Lowest level of a polyomino of 19 squares with free, attractive and hard walls

· · A · · ·
B · C D E ·
F · G H I J
K L M N O ·
· P Q R S ·

In the union of these 19 unit squares, a particle has the energy ∫|∇ψ|² + ∮αψ², so that ∂ψ/∂n + αψ = 0 on the boundary. Here α = ∞ (hard, ψ = 0) along the top of J; α = −0.5 along the left of BFK, the top of L and the top of A; and α = 0 (free, or Neumann) on every other wall. Bound the lowest eigenvalue λ, in the continuum, and decide its sign. Also bound s = ∫ψ² over the walls with α = −0.5, for the normalized ground state.

Bounds are rounded outwards (lower ones down, upper ones up). Gaps and the bounds on s come from the printed numbers.

Along a straight run of squares, the energy per unit probability is at least the lowest level of an interval with the same length and end coefficients.

direction | runs | length | α at the ends | level ≥
along x | A | 1 | 0, 0 | 0
along x | B, F | 1 | −0.5, 0 | −0.5956
along x | CDE | 3 | 0, 0 | 0
along x | GHIJ, PQRS | 4 | 0, 0 | 0
along x | KLMNO | 5 | −0.5, 0 | −0.2565
along y | ACGMQ | 5 | −0.5, 0 | −0.2565
along y | BFK | 3 | 0, 0 | 0
along y | DHNR, EIOS | 4 | 0, 0 | 0
along y | J | 1 | 0, ∞ | 2.4674
along y | LP | 2 | −0.5, 0 | −0.3599

No square's two runs are cheaper than L's, so slicing gives λ ≥ −0.6164.

From above, try a piecewise bilinear ψ with these corner values:

 ·  ·  1  1  ·  ·  ·
20 15  1  1  0  0  ·
19 14  1  1  1  0  0
15 10  3  1  1  0  0
14  6  3  2  1  1  ·
 ·  3  3  2  1  1  ·

Summed over A to S, ∫|∇ψ|² = (0 + 156 + 0 + 4 + 4 + 246 + 16 + 0 + 6 + 0 + 300 + 190 + 16 + 4 + 4 + 36 + 6 + 6 + 0)/6 = 497/3 and ∫ψ² = (36 + 10482 + 36 + 22 + 4 + 7692 + 88 + 36 + 12 + 0 + 4704 + 1180 + 190 + 58 + 22 + 522 + 228 + 84 + 36)/36 = 6358/9. The integral of ψ² is 2785/3 where α = −0.5. So λ ≤ −5373/12716 ≤ −0.4225.

Hersch's method gives each shared edge its own number p, and adds p∫ψ² over that edge to the energy on one side and −p∫ψ² on the other, which changes nothing in total. Each square then separates into intervals with these Robin coefficients at their ends (α at walls), and λ is at least the lowest square's level. The table gives each interval's two coefficients and its ground state, with rounded constants and coordinates measured within the square, and adds up the exact levels, each rounded down.

square | x ends: ground state | y ends: ground state | level ≥
A | (0, 0): 1 | (0.16, −0.5): cosh(0.687y + 0.24) | −0.4719
B | (−0.5, 0): cosh(0.772(1−x)) | (0.13, 0): cos(0.353(1−y)) | −0.5956 + 0.1245 = −0.4711
C | (0, 0.31): cos(0.530x) | (−0.51, −0.16): cosh(0.865(1−y) − 0.19) | 0.2804 − 0.7476 = −0.4672
D | (−0.31, 0.45): sin(0.0219(1−x) + 0.049) | (−0.4, 0): cosh(0.678(1−y)) | 0.0004 − 0.4595 = −0.4591
E | (−0.45, 0): cosh(0.725(1−x)) | (0.06, 0): cos(0.243(1−y)) | −0.5264 + 0.0588 = −0.4676
F | (−0.5, 0): cosh(0.772(1−x)) | (0.3, −0.13): cos(0.352y − 0.71) | −0.5956 + 0.1239 = −0.4717
G | (0, 0.66): cos(0.733x) | (−0.92, 0.51): cosh(1.00(1−y) + 0.56) | 0.5373 − 1.0086 = −0.4713
H | (−0.66, 0.53): cosh(0.708(1−x) + 0.97) | (−0.26, 0.4): sin(0.185(1−y) + 0.43) | −0.5009 + 0.0343 = −0.4666
I | (−0.53, 1.6): sin(0.404(1−x) + 0.25) | (−0.49, −0.06): cosh(0.795(1−y) − 0.076) | 0.1631 − 0.6319 = −0.4688
J | (−1.6, 0): cosh(1.71(1−x)) | (0, ∞): cos(πy/2) | −2.9192 + 2.4674 = −0.4518
K | (−0.5, 0.71): sinh(0.368(1−x) + 0.57) | (0, −0.3): cosh(0.577y) | −0.1356 − 0.3326 = −0.4682
L | (−0.71, 1.15): sinh(0.574(1−x) + 0.55) | (0.71, −0.5): sinh(0.368y + 0.57) | −0.3293 − 0.1356 = −0.4649
M | (−1.15, 0.69): cosh(1.21(1−x) + 0.65) | (0.25, 0.92): cos(0.994y − 0.25) | −1.4580 + 0.9870 = −0.4710
N | (−0.69, 0.57): cosh(0.731(1−x) + 1.0) | (−0.15, 0.26): cos(0.262y + 0.52) | −0.5340 + 0.0684 = −0.4656
O | (−0.57, 0): cosh(0.835(1−x)) | (−0.16, 0.49): cos(0.476y + 0.32) | −0.6966 + 0.2263 = −0.4703
P | (0, 0.54): cos(0.675x) | (0, −0.71): cosh(0.956y) | 0.4554 − 0.9143 = −0.4589
Q | (−0.54, 0.72): sinh(0.444(1−x) + 0.72) | (0, −0.25): cosh(0.522y) | −0.1972 − 0.2723 = −0.4695
R | (−0.72, 0.52): cosh(0.783(1−x) + 0.80) | (0, 0.15): cos(0.378y) | −0.6138 + 0.1427 = −0.4711
S | (−0.52, 0): cosh(0.790(1−x)) | (0, 0.16): cos(0.390y) | −0.6239 + 0.1518 = −0.4721

Hence λ ≥ −0.4721, set by S. Subdividing tightens this. Each row below uses the optimal p on its grid for the lower bound, and Rayleigh–Ritz with piecewise biquadratic functions for the upper one. The best trial state's kinetic energy is 0.242. Graded parts grow as 1:3:5:… from both ends.

parts per side | numbers p | functions | lower | upper | gap/kinetic energy | time
1 | 25 | 100 | −0.4701 | −0.4577 | 5.1% | 10 ms
2 equal | 126 | 352 | −0.4643 | −0.4593 | 2.1% | 20 ms
4 graded | 556 | 1312 | −0.4615 | −0.4600 | 0.62% | 70 ms
8 graded | 2328 | 5056 | −0.46056 | −0.46016 | 0.17% | 0.3 s
16 graded | 9520 | 19840 | −0.46030 | −0.46018 | 0.050% | 1.6 s

The attraction pulls λ below zero, which the bilinear trial state is the first to prove.

If α = −0.5 is changed to β, the old ground state shows that the new level is at most −0.46018 + (β + 0.5)s.

β | lower | upper | hence
−0.75 | −0.84915 | −0.84894 | s ≤ 1.56
−0.55 | −0.53207 | −0.53188 | s ≤ 1.44
−0.45 | −0.39168 | −0.39149 | s ≥ 1.37
−0.25 | −0.14951 | −0.14925 | s ≥ 1.24

The best biquadratic trial state has s = 1.40, with 94.5% along the left of BFK, 5.4% along the top of L and 0.1% along the top of A.